Free energy of the three-state Potts ferromagnet on the square-kagome lattice

The infinite square-kagome lattice has sites A to F in each cell (x,y). The bonds are A–B, A–C, A–D, A–F(0,−1), B–C(1,0), B–E, B–F(0,−1), C–D, C–E(−1,0), D–E, D–F, E–F and their translates, where a bare letter means cell 0. Each site has one of the colours a, b, c, and δᵢⱼ is 1 for equal colours and 0 otherwise. The Boltzmann weight has a factor (5/3)^δᵢⱼ for each bond. Z sums these weights on a box of N sites with free boundaries. Bound p = lim (ln Z)/N, which is −βf per site.

Bounds are rounded outwards (lower ones down, upper ones up). Gaps and percentages come from the printed numbers.

The best product state found is uniform. By Gibbs–Bogoliubov, p is at least any state's entropy plus its mean log weight, here ln 3 + (2/3) ln(5/3), so p ≥ 1.4391.

Order the sites by y, then x, then letter, and write the weight as a product of one factor W per site, which depends on that site and on a few earlier ones, its shield. Summing over the last site turns its W into a number R(shield), and so on backwards, so each site multiplies Z by between min R and max R. Moving a positive factor from some sites in one W to their translates in another leaves p unchanged, and can make R more even. Each site is numbered 0, and its shield 1, 2, … is the first k of its list, but always includes those before the semicolon, with which it interacts.
A: F(0,−1); B(−1,0), E(−1,0), F(1,−1), F(−1,0), F(2,−1), F(−2,0)
B: A, F(0,−1); F(1,−1), B(−1,0), E(−1,0), F(2,−1), F(−1,0)
C: A, E(−1,0), B(−1,0); B, F(1,−1), F(−1,0), F(2,−1)
D: C, A; B, F(1,−1), F(−1,0), F(2,−1), F(−2,0)
E: D, B; F(1,−1), F(−1,0), F(2,−1), F(−2,0), F(3,−1)
F: E, D; F(−1,0), F(1,−1), F(−2,0), B, F(2,−1)
Shield states are listed up to permuting the colours.

With nothing moved, only the sites that interact with site 0 matter.
A: W = (5/3)^δ₀₁, and R = 5/3 + 2 = 11/3 always.
B: W = (5/3)^(δ₀₁ + δ₀₂), so R(aa) = 25/9 + 2 = 43/9, R(ab) = 2×5/3 + 1 = 13/3.
C: W = (5/3)^(δ₀₁ + δ₀₂ + δ₀₃), so R(aaa) = 125/27 + 2 = 179/27, R(aab) = R(aba) = R(abb) = 25/9 + 5/3 + 1 = 49/9, R(abc) = 3×5/3 = 5.
D: W = (5/3)^(δ₀₁ + δ₀₂), so R(aa) = 25/9 + 2 = 43/9, R(ab) = 2×5/3 + 1 = 13/3.
E: W = (5/3)^(δ₀₁ + δ₀₂), so R(aa) = 25/9 + 2 = 43/9, R(ab) = 2×5/3 + 1 = 13/3.
F: W = (5/3)^(δ₀₁ + δ₀₂), so R(aa) = 25/9 + 2 = 43/9, R(ab) = 2×5/3 + 1 = 13/3.
Hence 11/3 × 13/3 × 5 × 13/3 × 13/3 × 13/3 ≤ e^(6p) ≤ 11/3 × 43/9 × 179/27 × 43/9 × 43/9 × 43/9, and 1.462 ≤ p ≤ 1.575.

At k = 1, move factors from 1,2 of B to 0,1 of A; 2,3 of C to 0,2 of E; 1,2 of D to 0,1 of C and 1,2 of F to 0,1 of E.
A: W = (5/3)^δ₀₁ · (10/9)^δ₀₁, and R = 50/27 + 2 = 104/27 always.
B: W = (5/3)^(δ₀₁ + δ₀₂) · (9/10)^δ₁₂, so R(aa) = 5/2 + 2×9/10 = 43/10, R(ab) = 2×5/3 + 1 = 13/3.
C: W = (5/3)^(δ₀₁ + δ₀₂ + δ₀₃) · (11/12)^δ₂₃ · (10/9)^δ₀₁, so R(aaa) = 6875/1458 + 2×11/12 = 4774/729, R(aab) = R(aba) = 250/81 + 5/3 + 1 = 466/81, R(abb) = 275/162 + 275/108 + 11/12 = 418/81, R(abc) = 50/27 + 2×5/3 = 140/27.
D: W = (5/3)^(δ₀₁ + δ₀₂) · (9/10)^δ₁₂, so R(aa) = 5/2 + 2×9/10 = 43/10, R(ab) = 2×5/3 + 1 = 13/3.
E: W = (5/3)^(δ₀₁ + δ₀₂) · (12/11)^δ₀₂ · (10/9)^δ₀₁, so R(aa) = 1000/297 + 2 = 1594/297, R(ab) = 50/27 + 20/11 + 1 = 1387/297.
F: W = (5/3)^(δ₀₁ + δ₀₂) · (9/10)^δ₁₂, so R(aa) = 5/2 + 2×9/10 = 43/10, R(ab) = 2×5/3 + 1 = 13/3.
Hence 104/27 × 43/10 × 418/81 × 43/10 × 1387/297 × 43/10 ≤ e^(6p) ≤ 104/27 × 13/3 × 4774/729 × 13/3 × 1594/297 × 13/3, and 1.484 ≤ p ≤ 1.552.

At k = 2, move factors from 1,2 of B to 0,1 of A; 1,3 of C to 0,2 of A; 2,3 of C to 0,2 of E; 1,2 of D to 0,1 of C and 1,2 of F to 0,1 of E.
A: W = (5/3)^δ₀₁ · (11/10)^δ₀₁ · (9/8)^δ₀₂, so R(aa) = 33/16 + 2 = 65/16, R(ab) = 11/6 + 9/8 + 1 = 95/24.
B: W = (5/3)^(δ₀₁ + δ₀₂) · (10/11)^δ₁₂, so R(aa) = 250/99 + 2×10/11 = 430/99, R(ab) = 2×5/3 + 1 = 13/3.
C: W = (5/3)^(δ₀₁ + δ₀₂ + δ₀₃) · (8/9)^δ₁₃ · (10/11)^(−δ₀₁ + δ₂₃), so R(aaa) = 4.115 + 2×0.808 = 5.731, R(aab) = 3.0556 + 1.6667 + 1 ≈ 5.722, R(aba) = 2.716 + 1.481 + 0.889 = 5.086, R(abb) = 1.667 + 2.525 + 0.909 = 5.101, R(abc) = 1.833 + 2×1.667 = 5.167.
D: W = (5/3)^(δ₀₁ + δ₀₂) · (10/11)^δ₁₂, so R(aa) = 250/99 + 2×10/11 = 430/99, R(ab) = 2×5/3 + 1 = 13/3.
E: W = (5/3)^(δ₀₁ + δ₀₂) · (11/10)^(δ₀₁ + δ₀₂), so R(aa) = 121/36 + 2 = 193/36, R(ab) = 2×11/6 + 1 = 14/3.
F: W = (5/3)^(δ₀₁ + δ₀₂) · (10/11)^δ₁₂, so R(aa) = 250/99 + 2×10/11 = 430/99, R(ab) = 2×5/3 + 1 = 13/3.
Hence, rounding outwards, 95/24 × 13/3 × 5.086 × 13/3 × 14/3 × 13/3 ≤ e^(6p) ≤ 65/16 × 430/99 × 5.732 × 430/99 × 193/36 × 430/99, and 1.490 ≤ p ≤ 1.539.

Next, arbitrary moved factors are optimized for each side separately, the lower one by a local search. The upper bound is then the Markov entropy decomposition, which replaces the entropy per site by that of a site given its shield. Gaps are relative to Δ = p − 1.4392, the gain over uniformly random states, which is 0.0695 at the midpoint of the best bounds.
k | shield states | p ≥ | p ≤ | gap/Δ | time
1 | 14 | 1.487 | 1.542 | 79% | 0.06 s
2 | 15 | 1.491 | 1.537 | 66% | 0.05 s
3 | 30 | 1.5062 | 1.5128 | 9.5% | 0.06 s
4 | 84 | 1.5082 | 1.5094 | 1.7% | 0.09 s
5 | 246 | 1.50860 | 1.50879 | 0.27% | 0.1 s
6 | 732 | 1.508652 | 1.508714 | 0.089% | 0.5 s
7 | 2,190 | 1.5086754 | 1.5086789 | 0.0050% | 5 s

The Bethe approximation, 1.5000, lies 12% of Δ below the best lower bound. At k = 5, the upper bound is 1.575 with nothing moved, no better with one-site factors, 1.51015 with pairs, 1.50882 with triples and 1.50879 with four-site factors, as with all factors.

The local distribution that attains the k = 7 upper bound has, uncertified, ⟨δᵢⱼ⟩ = 0.482, against 0.333 in the product state. With the weight (5/3)^(δᵢⱼ) changed to w^(δᵢⱼ), the bounds on p are these.
w | product state ≥ | k = 5 ≥ | k = 5 ≤
6/5 | 1.220 | 1.22802127 | 1.22802143
4/3 | 1.290 | 1.3107142 | 1.3107174
3/2 | 1.368 | 1.411024 | 1.411058
5/3 | 1.439 | 1.50860 | 1.50879
2 | 1.560 | 1.6972 | 1.6990
5/2 | 1.891 | 1.965 | 1.980
4 | 2.780 | 2.7821 | 2.7876